15 pairs in 30 evenly spaced levels, with a coupling of finite range in energy

A grain has 30 twofold levels at ε₁, …, ε₃₀ = 0, 1, …, 29. With b_i† creating a pair in level i and n_i = b_i†b_i = 0 or 1, H = Σ 2ε_i n_i − Σ G_ij b_i†b_j, where G_ij = 1 for |i − j| ≤ 3 and 0 beyond. Bound the lowest energy E of 30 electrons that are all paired (1.6×10⁸ states).

Bounds are rounded outwards (lower ones down, upper ones up). Gaps come from the printed numbers.

The best single filling of 15 levels gives E ≤ 210 − 15 = 195. Second-order perturbation theory lowers that by 1²/2 + 1²/4 + 1²/4 + 1²/6 + … (6 terms) ≈ 1.500, to 193.500, which the bounds below show to be over E. ⟨H⟩ is linear in the positive matrix P_ij = ⟨b_i†b_j⟩ of trace 15, and a single pair's energies are ≥ −2.28, 0.90, 2.94, 4.94, …, so E ≥ 15·(−2.28) = −34.20. Yang's cap of 15·16/30 = 8 on P's eigenvalues gives E ≥ 8·(−2.28) + 7·0.90 ≥ −11.94.

Projected BCS gives E ≤ 192.163, a gain of 2.837 on the single filling, and gaps are shares of that. Minimizing ⟨H⟩ under more and more conditions that every state obeys (⪰ 0 marks a Gram matrix) gives lower bounds:
(1) P ⪰ 0, ⟨n_i⟩ ≤ 1 and Σ⟨n_i⟩ = 15 (465 moments, 0.8 s): E ≥ 114.449, gap 2739%. This optimum has |P(1,2)| = 1.00, above √((1 − ⟨n₁⟩)(1 − ⟨n₂⟩)) = √((1 − 1.00)(1 − 1.00)), which (2) forbids.
(2) Holes, ⟨b_i b_j†⟩ ⪰ 0 (465 moments, 0.5 s): E ≥ 189.445, gap 96%.
(3) Positive density matrices for all 435 sets of two levels (900 moments, 2 s): E ≥ 189.445, no gain to these digits.
(4) ⟨n_i n_j⟩ ⪰ 0 and Σ_j ⟨n_i n_j⟩ = 15⟨n_i⟩ (900 moments, 2 s): E ≥ 191.940, gap 7.9%.
(5) The 60 matrices ⟨m b_i†b_j + (1 − m) b_j b_i†⟩ ⪰ 0, with m = n_k or 1 − n_k and i, j ≠ k (900 moments, 5 s): E ≥ 191.940, no gain to these digits.
At (5), dropping (2) gives 191.940, (3) gives 189.899 and (4) gives 191.506.

Some of the moments at some of these optima (uncertified), beside the trial states':
optimum | (1) | (2) | (4) | projected BCS
⟨n₁⟩ | 1.00 | 1.00 | 1.00 | 1.00
⟨n₁₂⟩ | 1.00 | 0.89 | 0.95 | 0.97
⟨n₁₃⟩ | 1.00 | 0.70 | 0.88 | 0.91
⟨n₁₄⟩ | 1.00 | 0.50 | 0.77 | 0.79
⟨n₁₅⟩ | 0.65 | 0.50 | 0.58 | 0.61
⟨n₁₆⟩ | 0.23 | 0.50 | 0.42 | 0.39
⟨n₁₇⟩ | 0.08 | 0.50 | 0.23 | 0.21
⟨n₁₈⟩ | 0.02 | 0.30 | 0.12 | 0.09
⟨n₁₉⟩ | 0.01 | 0.11 | 0.05 | 0.03
P(15,1) | 0.81 | 0.00 | 0.00 | 1×10⁻⁵
P(15,14) | 0.81 | 0.50 | 0.30 | 0.24
P(15,16) | 0.39 | 0.50 | 0.27 | 0.33
P(15,17) | 0.23 | 0.50 | 0.25 | 0.27
P's top eigenvalue | 15.00 | 3.04 | 1.75 | 1.70

In all, E is 191.940 to 192.163, with the lower bound from step (4), whose own certificate isn't printed. Other sectors are bounded by separate runs of step (5) and of the trial states. A single electron added to level 16 blocks it and brings ε = 15, for an energy of 209.024 to 209.097, while 15 pairs have 191.940 to 192.163 and 16 have 220.940 to 221.163. The first minus the mean of the other two, an odd–even difference, is 2.361 to 2.657, so an unpaired electron in this level costs energy.